A parabolic quantum dot with Rashba coupling in a magnetic field

An electron in the continuum plane has H = ½π² + ½r² + ½(σ_xπ_y − σ_yπ_x) − 0.1σ_z, with π = p + 0.75(−y, x) for a field B = 1.5, Pauli matrices σ and ħ = m = e = 1. Enclose E, the lowest level with J = L_z + σ_z/2 = −5/2.

Bounds, including intermediate ones, are rounded outwards (lower ones down, upper ones up). Relative gaps and percentages come from the printed numbers.

The Fock–Darwin frequencies are Ω = √(1 + 0.5625) = 1.25 and Ω ± B/2 = 2 and 0.5. With n₊ and n₋ circular quanta, L_z = n₊ − n₋ and the energy is 1.25 + 2n₊ + ½n₋ − 0.1σ_z. The coupling raises n₊ while turning ↑ to ↓, with the squared element (0.5·2)²(n₊ + 1)/1.25 = 0.8(n₊ + 1), and raises n₋ while turning ↓ to ↑, with 0.05(n₋ + 1). The sector is a chain with energies aᵢ and bonds bᵢ from i to i + 1:
i | n₊, n₋, spin | aᵢ | bᵢ²
0 | 0, 2, ↓ | 2.35 | 0.15
1 | 0, 3, ↑ | 2.65 | 0.8
2 | 1, 3, ↓ | 4.85 | 0.2
3 | 1, 4, ↑ | 5.15 | 1.6
4 | 2, 4, ↓ | 7.35 | 0.25
5 | 2, 5, ↑ | 7.65 | 2.4
6 | 3, 5, ↓ | 9.85 | 0.3
7 | 3, 6, ↑ | 10.15 | 3.2

Read as a gauge field, the coupling costs 0.25, and the diamagnetic inequality gives H ≥ 1 − 0.25 − 0.1 = 0.65. Completing a square on each mode instead leaves 1.25 − 0.1 − 0.4 for ↑ and 1.25 + 0.1 − 0.1 for ↓, so H ≥ 0.75.

Cutting the chain gives upper bounds. For lower bounds, Cauchy–Schwarz trades each bond b of the tail for shifts −w and −b²/w of its two sites. If the tail then stays above ε, there are at most as many levels below ε as negative pivots dᵢ = aᵢ − ε − bᵢ²/dᵢ₊₁.

Keep 3 sites, with w alternating between 0.07 and 0.32 from b₂ on. Site 3 becomes 5.15 − 0.32 − 0.2/0.07 ≥ 1.9728, and site 4 becomes 7.35 − 0.07 − 1.6/0.32 ≥ 2.2800. Every two sites these rise by 1.8 and 0. At ε = 1.9702:
  d₂ = 2.8798 − 0.07 ≈ 2.8098
  d₁ = 0.6798 − 0.8/2.8098 ≈ 0.39508
  d₀ = 0.3798 − 0.15/0.39508 ≈ 0.00013
With no negative pivots, E ≥ 1.9702. The plain cut at ε = 1.9735 has
  d₂ = 2.8765
  d₁ = 0.6765 − 0.8/2.8765 ≈ 0.398384
  d₀ = 0.3765 − 0.15/0.398384 ≈ −0.000021
With one negative pivot, E ≤ 1.9735.

Keep 6 sites, with w alternating between 0.32 and 0.039 from b₅ on. Site 6 becomes 9.85 − 0.039 − 2.4/0.32 ≥ 2.31100000, and site 7 becomes 10.15 − 0.32 − 0.3/0.039 ≥ 2.13769230. Every two sites these rise by 0 and 1.2. At ε = 1.97029015:
  d₅ = 5.67970985 − 0.32 ≈ 5.35970985
  d₄ = 5.37970985 − 0.25/5.35970985 ≈ 5.333065534
  d₃ = 3.17970985 − 1.6/5.333065534 ≈ 2.8796947855
  d₂ = 2.87970985 − 0.2/2.8796947855 ≈ 2.8102580452
  d₁ = 0.67970985 − 0.8/2.8102580452 ≈ 0.3950384828
  d₀ = 0.37970985 − 0.15/0.3950384828 ≈ 0.0000000077
With no negative pivots, E ≥ 1.97029015. The plain cut at ε = 1.97029033 has
  d₅ = 5.67970967
  d₄ = 5.37970967 − 0.25/5.67971 ≈ 5.3356933
  d₃ = 3.17970967 − 1.6/5.3356933 ≈ 2.87984236
  d₂ = 2.87970967 − 0.2/2.87984236 ≈ 2.810261424
  d₁ = 0.67970967 − 0.8/2.810261424 ≈ 0.395038645
  d₀ = 0.37970967 − 0.15/0.395038645 ≈ −0.000000016
With one negative pivot, E ≤ 1.97029033.

In exact arithmetic, with gaps relative to the oscillator energy 1.25:
sites | first w | lower | upper | relative gap | seconds
1 | 0.4 | 1.94 | 2.36 | 0.34 | 0.03
2 | 0.32 | 1.95 | 2.09 | 0.11 | 0.03
3 | 0.07 | 1.9702 | 1.9735 | 0.0026 | 0.04
4 | 0.32 | 1.97026 | 1.97060 | 2.7e-4 | 0.04
5 | 0.047 | 1.9702901 | 1.9702932 | 2.5e-6 | 0.04
6 | 0.32 | 1.97029015 | 1.97029033 | 1.4e-7 | 0.04
8 | 0.32 | 1.97029016148 | 1.97029016152 | 3.2e-11 | 0.04

The eigenstate's weights on sites 0 to 5 are about 0.4852, 0.4664, 0.0472, 0.0011, 6.4e-5 and 5.5e-7 (uncertified). They give ⟨σ_z⟩ ≈ −0.065. Second-order perturbation theory from site 0 gives 2.35 − 0.15/0.3 ≈ 1.850, which is below the best lower bound by 9.6% of 1.25.

The lowest level at six values of J:
J | without the coupling | lower | upper
3/2 | 3.15 | 2.57040 | 2.57041
1/2 | 1.15 | 0.82999 | 0.83001
−1/2 | 1.35 | 1.12745 | 1.12746
−3/2 | 1.85 | 1.53869 | 1.53870
−5/2 | 2.35 | 1.97029 | 1.97030
−7/2 | 2.85 | 2.41245 | 2.41246
Of these, J = 1/2 is the lowest. Any other J has n₊ ≥ 2 or n₋ ≥ 4, so its quanta carry at least 2. Completing squares with a share 0.45 of that energy absorbs the coupling, and leaves at least 1.25 + 0.55·2 + min(−0.1 − 0.4/0.45, 0.1 − 0.1/0.45) ≥ 1.361, so J = 1/2 is the ground state.